Lowest level of a polyomino of 19 squares with repulsive, free and hard walls

· A · · · ·
· B · · · ·
C D E F G ·
H I J K L M
N O P Q R ·
· · · · S ·

In the union of these 19 unit squares, a particle has the energy ∫|∇ψ|² + ∮αψ², so that ∂ψ/∂n + αψ = 0 on the boundary. Here α = ∞ (hard, ψ = 0) along the right of RS; α = 0 (free, or Neumann) along the bottom of NOPQ, the left of S and the bottom of S; and α = 0.5 on every other wall. Bound the lowest eigenvalue λ, in the continuum. Also bound s = ∫ψ² over the walls with α = 0.5, for the normalized ground state.

Bounds are rounded outwards (lower ones down, upper ones up). Gaps and the bounds on s come from the printed numbers.

Along a straight run of squares, the energy per unit probability is at least the lowest level of an interval with the same length and end coefficients.

direction | runs | length | α at the ends | level ≥
along x | A, B | 1 | 0.5, 0.5 | 0.921
along x | CDEFG | 5 | 0.5, 0.5 | 0.138
along x | HIJKLM | 6 | 0.5, 0.5 | 0.108
along x | NOPQR | 5 | 0.5, ∞ | 0.226
along x | S | 1 | 0, ∞ | 2.467
along y | ABDIO | 5 | 0, 0.5 | 0.052
along y | CHN, EJP, FKQ | 3 | 0, 0.5 | 0.108
along y | GLRS | 4 | 0, 0.5 | 0.072
along y | M | 1 | 0.5, 0.5 | 0.921

No square's two runs are cheaper than I's, so slicing gives λ ≥ 0.16.

From above, try a piecewise bilinear ψ with these corner values:

 ·  2  2  ·  ·  ·  ·
 ·  4  4  ·  ·  ·  ·
 7  9  9  9  7  4  ·
10 14 15 13  9  4  1
12 17 18 15  9  0  2
13 18 19 15  6  0  ·
 ·  ·  ·  ·  2  0  ·

Summed over A to S, ∫|∇ψ|² = (24 + 150 + 154 + 184 + 160 + 112 + 106 + 160 + 60 + 76 + 160 + 334 + 40 + 156 + 12 + 76 + 360 + 360 + 136)/6 = 470 and ∫ψ² = (336 + 1596 + 3676 + 5062 + 4840 + 3304 + 1348 + 6400 + 9246 + 8410 + 4840 + 1252 + 124 + 8178 + 11670 + 10138 + 4734 + 684 + 208)/36 = 14341/6. The integral of ψ² is 2188/3 where α = 0.5. So λ ≤ 5008/14341 ≤ 0.3493.

Hersch's method gives each shared edge its own number p, and adds p∫ψ² over that edge to the energy on one side and −p∫ψ² on the other, which changes nothing in total. Each square then separates into intervals with these Robin coefficients at their ends (α at walls), and λ is at least the lowest square's level. The table gives each interval's two coefficients and its ground state, with rounded constants and coordinates measured within the square, and adds up the exact levels, each rounded down.

square | x ends: ground state | y ends: ground state | level ≥
A | (0.5, 0.5): cos(0.960x − 0.48) | (−0.708, 0.5): cosh(0.776(1−y) + 0.77) | 0.921 − 0.603 = 0.318
B | (0.5, 0.5): cos(0.960x − 0.48) | (−0.761, 0.708): cosh(0.776(1−y) + 1.5) | 0.921 − 0.603 = 0.318
C | (0.5, −0.142): cos(0.506x − 0.78) | (−0.288, 0.5): sin(0.252(1−y) + 0.47) | 0.255 + 0.063 = 0.318
D | (0.142, −0.046): cos(0.294x − 0.45) | (−0.278, 0.761): sin(0.483(1−y) + 0.57) | 0.086 + 0.233 = 0.319
E | (0.046, 0.173): cos(0.460x − 0.10) | (−0.255, 0.5): sin(0.329(1−y) + 0.58) | 0.211 + 0.108 = 0.319
F | (−0.173, 0.35): cos(0.332x + 0.48) | (−0.178, 0.5): cos(0.458y + 0.37) | 0.109 + 0.210 = 0.319
G | (−0.35, 0.5): sinh(0.154(1−x) + 0.32) | (−0.071, 0.5): cos(0.586y + 0.12) | −0.024 + 0.343 = 0.319
H | (0.5, −0.189): cos(0.443x − 0.85) | (−0.122, 0.288): cos(0.352y + 0.33) | 0.195 + 0.123 = 0.318
I | (0.189, 0.019): cos(0.445x − 0.40) | (−0.117, 0.278): cos(0.349y + 0.32) | 0.197 + 0.121 = 0.318
J | (−0.019, 0.231): cos(0.440x + 0.043) | (−0.097, 0.255): cos(0.356y + 0.27) | 0.193 + 0.126 = 0.319
K | (−0.231, 0.511): cos(0.385x + 0.54) | (0.004, 0.178): cos(0.415y − 0.0096) | 0.148 + 0.172 = 0.320
L | (−0.511, 0.708): sinh(0.393(1−x) + 0.63) | (0.458, 0.071): cos(0.689y − 0.59) | −0.155 + 0.474 = 0.319
M | (−0.708, 0.5): cosh(0.776(1−x) + 0.77) | (0.5, 0.5): cos(0.960y − 0.48) | −0.603 + 0.921 = 0.318
N | (0.5, −0.184): cos(0.450x − 0.84) | (0, 0.122): cos(0.342y) | 0.202 + 0.117 = 0.319
O | (0.184, 0.032): cos(0.455x − 0.38) | (0, 0.117): cos(0.336y) | 0.206 + 0.112 = 0.318
P | (−0.032, 0.286): cos(0.475x + 0.067) | (0, 0.097): cos(0.307y) | 0.225 + 0.093 = 0.318
Q | (−0.286, 0.959): sin(0.570(1−x) + 0.54) | (0, −0.004): cosh(0.0633y) | 0.324 − 0.005 = 0.319
R | (−0.959, ∞): sin(0.349(1−x)) | (1.317, −0.458): sin(0.445y + 0.33) | 0.121 + 0.198 = 0.319
S | (0, ∞): cos(πx/2) | (0, −1.317): cosh(1.47y) | 2.467 − 2.148 = 0.319

Hence λ ≥ 0.318, set by A, B, C, H, I, M, O and P. Subdividing tightens this. Each row below uses the optimal p on its grid for the lower bound, and Rayleigh–Ritz with piecewise biquadratic functions for the upper one. Graded parts grow as 1:3:5:… from both ends.

parts per side | numbers p | functions | lower | upper | gap/upper | time
1 | 26 | 96 | 0.319 | 0.334 | 4.5% | 10 ms
2 equal | 128 | 344 | 0.3242 | 0.3321 | 2.4% | 30 ms
4 graded | 560 | 1296 | 0.3274 | 0.3307 | 1.0% | 70 ms
8 graded | 2336 | 5024 | 0.3288 | 0.3302 | 0.42% | 0.3 s
16 graded | 9536 | 19776 | 0.32949 | 0.33000 | 0.15% | 1.4 s

If α = 0.5 is changed to β, the old ground state shows that the new level is at most 0.33000 + (β − 0.5)s.

β | lower | upper | hence
0.25 | 0.23385 | 0.23470 | s ≤ 0.385
0.45 | 0.31362 | 0.31439 | s ≤ 0.328
0.55 | 0.34372 | 0.34445 | s ≥ 0.274
0.75 | 0.39134 | 0.39202 | s ≥ 0.245

The best biquadratic trial state has s = 0.300, with 46.5% along the left of CHN, 25.7% along the top of EFG, 8.7% along the top of C, 6.3% along the right of AB and 12.8% along the other six.